Hydrogen in a hard sphere with a trigonal field and a magnetic field

In atomic units and without spin, H = ½(p + A)² − 1/r + 0.07(x³ − 3xy²), with A = 0.45(−y, x, 0), in the continuum ball r < 3, with ψ = 0 at its wall. Enclose E, the lowest level with L_z ≡ 0 mod 3 and odd parity in z. Levels are counted within that sector.

Bounds are rounded outwards (lower ones and floors down, upper ones up). Gaps come from the printed numbers.

Split off U = 0.07(x³ − 3xy²) + 0.10125(x² + y²), which is at least −1.89 in the ball. The rest, including 0.45L_z, separates, and local energies bound its first levels:
level | orbital (m) | at least | with U = −1.89
1 | 2p (0) | 0.481 | −1.409
2 | 5g (−3) | 1.887 | −0.003
3 | 4f (0) | 2.203 | 0.313
4 | 3p (0) | 2.516 | 0.626
5 | 7i (−3) | 4.339 | 2.449

Try f = r(3 − r)Y(1, 0), where Y(ℓ, m) are normalized spherical harmonics with Condon–Shortley signs.
  (x³ − 3xy²)Y(1, 0) = r³[−(2√105/105)Y(4, 3) + (2√105/105)Y(4, −3)], and ⟨r³⟩ = 63/8.
  (x² + y²)Y(1, 0) = r²[(2/5)Y(1, 0) − (2√21/35)Y(3, 0)], and ⟨r²⟩ = 15/4.
With ⟨½p²⟩ = 7/6 and ⟨1/r⟩ = 7/12, E ≤ 7/6 − 7/12 + 0.15188 ≤ 0.736, and the variance is 0.6071. Temple's bound E ≥ ⟨H⟩ − variance/(ρ − ⟨H⟩) needs a floor ρ under level 2 but above ⟨H⟩, and −0.003 is too low.

To raise it, replace U by sU − 1.89(1 − s), so that every level rises with s. A floor ρ for one level then stays valid at larger s. There, each negative root of (H − ρ)v = μ(H − ρ)²v in a basis gives a floor ρ + 1/μ for one of the levels below (Lehmann). With 190 polynomials, and each s chosen beforehand from their Ritz values:
s | floor used | new floors, from level 1 | seconds, given the matrices
0.85 | 2.449 for level 5 | 0.292, 1.799, 2.118, 2.372 | 0.02
0.95 | 2.372 for level 4 | 0.491, 2.001, 2.327 | 0.01
1 | 2.327 for level 3 | 0.591, 2.102 | 0.02
With ρ = 2.102 as the floor for level 2, the single function f gives about 0.7352 − 0.6071/1.367, so E ≥ 0.29. Two orthogonal functions, each normalized, do better:
function | row of H | row of H² | coefficient
r(3 − r)Y(1, 0) | 0.7352, 0.5655 | 1.1477, 3.4746 | 5
r(3 − r)(r − 15/8)Y(1, 0) | 0.5655, 3.0275 | 3.4746, 16.5872 | −1
That mixture has ⟨H⟩ ≈ 15.7525/26 ≈ 0.6059, ⟨H²⟩ ≈ 10.5337/26 ≈ 0.4051 and variance 0.0380, so 0.580 ≤ E ≤ 0.606.

Lehmann's lower bound is Temple's for the best mixture. Here it and Ritz's upper bound use polynomials in r, x, y and z that vanish at the wall, and Δ ≈ 1.51 is the distance to level 2.
degree | functions | Lehmann from 2.102 | Ritz | gap/Δ | seconds, given the matrices
2 | 1 | 0.29 | 0.74 | 0.30 | 0.004
3 | 2 | 0.580 | 0.604 | 0.016 | 0.004
4 | 4 | 0.583 | 0.600 | 0.011 | 0.004
5 | 8 | 0.5893 | 0.5934 | 0.0027 | 0.003
6 | 13 | 0.59113 | 0.59139 | 1.7e-4 | 0.006
8 | 30 | 0.591270 | 0.591302 | 2.1e-5 | 0.006
10 | 57 | 0.59128124 | 0.59128202 | 5.2e-7 | 0.008
The first floor, −0.003, is below E itself.

The best function has ⟨x³ − 3xy²⟩ ≈ −0.201 (f has 0) and ⟨x² + y²⟩ ≈ 1.12 (f has 1.50), and its largest weights are 0.9946 on Y(1, 0), 0.0031 on Y(4, −3), 0.0018 on Y(3, 0), 4.4e-4 on Y(4, 3) and 1.2e-5 on Y(7, −6) (uncertified).

Scaling the applied fields:
factor | steps in s | level 2's floor before | after | lower | upper
0.1 | 1 | 2.014 | 2.205 | 0.48240 | 0.48241
0.3 | 2 | 1.636 | 2.187 | 0.49163 | 0.49164
0.7 | 1 | 0.880 | 2.234 | 0.53659 | 0.53660
1 | 3 | −0.003 | 2.102 | 0.59128 | 0.59129
1.3 | 7 | −0.975 | 1.921 | 0.66105 | 0.66106